As–D stretches of chloroarsine, deuterated, with 4 quanta

In chloroarsine (SMILES Cl[AsH2]), take 2 As–D bonds that share their As atom (with D in place of H), and no other motion. With Δrᵢ a bond's extension and Morse parameters a = 1.55 Å⁻¹, let xᵢ = aᵢΔrᵢ ∈ ℝ, pᵢ = −i∂/∂xᵢ and yᵢ = 1 − exp(−xᵢ). Masses, angles and B3LYP/def2-TZVPP force constants, rounded, give in cm⁻¹

H = 20.6(p₁² + p₂²) − 0.02p₁p₂ + 28700(y₁² + y₂²) − 240y₁y₂.

With eigenvalues E₀ ≤ E₁ ≤ … counted by multiplicity, enclose the cluster E₁₀ to E₁₄, in which the bonds share 4 quanta. All claims are about this model, not about experiment.

Bounds, including derived ones and the highest Ritz value, are rounded outwards (lower ones down, upper ones up), and the fraction paid for each cross term is rounded up. Percentages come from the printed numbers.

Uncoupled, the Morse levels are 1537.817(v + ½) − 20.6(v + ½)². In products of those states the cluster's diagonal energies are 7266.4 for |40⟩, |04⟩; 7389.5 for |31⟩, |13⟩; 7430.5 for |22⟩. Moving one quantum gives elements such as ⟨40|H|31⟩ = −6.5 and ⟨31|H|22⟩ = −7.9; for harmonic bonds 1 and 2 with a single quantum it would be −0.01·37.33 − 120/37.33 = −3.6, where 37.33 is √(28700/20.6). The eigenvalues of this block are the usual local-mode estimate, and are not bounds.

To count levels, pay for each cross term out of its two squares (2|ab| ≤ a² + b²). That leaves 0.999 of the pᵢ² terms and 0.995 of the yᵢ² terms, so H is at least a sum of Morse oscillators with levels 1533.200(v + ½) − 20.5794(v + ½)². It gives E₁₀ ≥ 7244.1, which is 21.9 too low. But it has just 15 states with at most 4 quanta, and the lowest of the others, |05⟩, proves E₁₅ ≥ 8571.5.

That is 1138 above the highest Ritz value in those 15 products, 7433.38, so Temple's inequality, with that Ritz vector's variance, gives E₁₄ ≥ 7433.29. For the other levels it would divide by spacings inside the cluster. Lehmann's method needs only the outer gap: if (H − λ)(H − 8571.5) is negative on a j-dimensional space, then E_(15−j) > λ. The table gives the distance between Lehmann's and Ritz's bounds before rounding (but with their floating-point margins), for three levels and for the widest in the cluster, which is also given relative to the cluster's spread of 167.

quanta in the basis | functions | E₀ | E₁₀ | E₁₄ | widest | widest/spread | time
≤ 4 | 15 | 2.6×10⁻⁷ | 0.037 | 0.082 | 0.082 | 0.049% | 30 ms
≤ 6 | 28 | 6.3×10⁻⁸ | 0.0031 | 0.0047 | 0.0063 | 0.0038% | 20 ms
≤ 8 | 45 | 7.6×10⁻⁸ | 4.1×10⁻⁵ | 4.2×10⁻⁵ | 9.0×10⁻⁵ | 5.4×10⁻⁵% | 30 ms
≤ 10 | 66 | 1.0×10⁻⁷ | 8.5×10⁻⁷ | 5.9×10⁻⁷ | 1.4×10⁻⁶ | 8.4×10⁻⁷% | 40 ms

The best enclosures are 1527.47080 ≤ E₀ ≤ 1527.47081 and the following. The last column is the Ritz state's weight on products with all quanta in one bond, uncertified.

level | enclosure | block's eigenvalue | which is | weight
E₁₀ | [7266.03319, 7266.03320] | 7266.0517 | too high | 1.00
E₁₁ | [7266.04134, 7266.04135] | 7266.0600 | too high | 1.00
E₁₂ | [7386.68866, 7386.68868] | 7386.7062 | too high | 0.003
E₁₃ | [7390.06005, 7390.06006] | 7390.0831 | too high | 0.003
E₁₄ | [7433.33360, 7433.33361] | 7433.3543 | too high | 6×10⁻⁵

The same calculation encloses the lower clusters. The lowest 2 levels of a cluster span [6.8878, 6.8879] with 1 quantum, [1.2602, 1.2603] with 2, [0.11385, 0.11388] with 3 and [0.008140, 0.008160] with 4. So for these As–D bonds the span provably shrinks from 1 to 4 quanta.

Gaps and ratios use the printed bounds unless stated. Intermediate decimals and uncertified values are each rounded from full precision.